A ground-state bootstrap for a spin-½ chain with XIZ, ZIX and YY terms

Each site n ∈ ℤ has a spin ½, with Pauli matrices Xₙ, Yₙ, Zₙ, and

H = Σₙ [XₙZₙ₊₂ + ZₙXₙ₊₂ + 0.25 YₙYₙ₊₁].

Without a trial state, bound ⟨ZₙXₙ₊₂⟩ and the energy per site, e, in every translation-invariant ground state.

Bounds are rounded outwards (lower ones down, upper ones up). Widths and percentages come from the printed bounds.

A ground state is stationary and no local operator A can lower its energy, so ⟨[H, A]⟩ = 0 and ⟨A†[H, A]⟩ ≥ 0. Here

[H, Xₙ] = 2i(−0.25Yₙ₋₁Zₙ − 0.25ZₙYₙ₊₁ + Xₙ₋₂Yₙ + YₙXₙ₊₂),
[H, Yₙ] = 2i(−Xₙ₋₂Xₙ + Zₙ₋₂Zₙ − XₙXₙ₊₂ + ZₙZₙ₊₂),
[H, Zₙ] = 2i(0.25Yₙ₋₁Xₙ + 0.25XₙYₙ₊₁ − Zₙ₋₂Yₙ − YₙZₙ₊₂).

A semidefinite program over locally translation-invariant density matrices on three spins gives only ⟨ZₙXₙ₊₂⟩ ≤ 1. Each line adds one equation, or the real part of one inequality, rescaled and with its strings translated to the origin. It was picked for its gain and brevity, from up to 12 violated ones tried at that step. Its value at the previous optimum and the program's new bound follow. Any last steps that gained almost nothing are left out.
- A = Y₁ − 3Y₂: ⟨X₁Z₃ + Z₁X₃⟩ ≤ 0 (was 1.00), and still ⟨ZₙXₙ₊₂⟩ ≤ 1.
- A = X₁Z₂ − Z₁X₂: ⟨Y₁Y₂ + 4X₁Z₃ − Y₁Y₃ + 4Z₁X₃⟩ ≤ 0 (was 1.00), and now ⟨ZₙXₙ₊₂⟩ ≤ 0.804.

Starting afresh from e ≤ 2.016:
- A = Y₁Z₂: ⟨Y₁Y₂ + 6X₁Z₃ + 6Z₁X₃⟩ ≤ 0 (was 12.03), and now e ≤ 0.084.
- A = Z₁: ⟨Y₁Y₂ + 2X₁Z₃ + 2Z₁X₃⟩ ≤ 0 (was 0.66), and now e ≤ 0.001.
No short condition was found that clearly improves ⟨ZₙXₙ₊₂⟩ ≥ −1.

The state may be averaged over complex conjugation and over the Pauli strings that commute with H, which settles many equations. With the remaining ones that fit the window (for single strings A within it), and the inequalities of all A on k adjacent spins, the bounds are as follows. Widths are those of e, relative to the estimate |e| ≈ 1.28581 from the trial state below.

spins | k | equations | ⟨ZₙXₙ₊₂⟩ | e | width / |e| | time
3 | 2 | 0 | −1 to 0.804 | −2.016 to −0.083 | 150% | 0.1 s
4 | 2 | 0 | −1 to 0.804 | −2.016 to −0.083 | 150% | 0.1 s
5 | 3 | 2 | −0.707 to −0.251 | −1.431 to −0.665 | 60% | 0.2 s
6 | 4 | 8 | −0.703 to −0.277 | −1.429 to −0.698 | 57% | 2 s
7 | 4 | 48 | −0.702 to −0.299 | −1.429 to −0.711 | 56% | 23 s

A matrix-product state of bond dimension 32 has ⟨ZₙXₙ₊₂⟩ = −0.6295 and proves e ≤ −1.28581. On seven spins:

conditions | ⟨ZₙXₙ₊₂⟩
equations only | −0.703 to 0.703
equations, k = 1 | −0.703 to 0.650
equations, k = 2 | −0.703 to 0.593
equations, k = 3 | −0.702 to −0.287
equations, k = 4 | −0.702 to −0.299
e ≤ −1.28581 only | −0.708 to −0.552
equations, k = 4, e ≤ −1.28581 | −0.701 to −0.559

The interval from commutators, of width 0.403, is 2.6 times wider than the one from the trial energy, of width 0.156. On seven spins positivity alone gives e ≥ −1.429, and commutators add nothing to these digits. Without a trial state, the best bounds are −0.702 ≤ ⟨ZₙXₙ₊₂⟩ ≤ −0.299 and −1.429 ≤ e ≤ −0.711. They come from the first table's row for seven spins. The programs' certificates are not printed.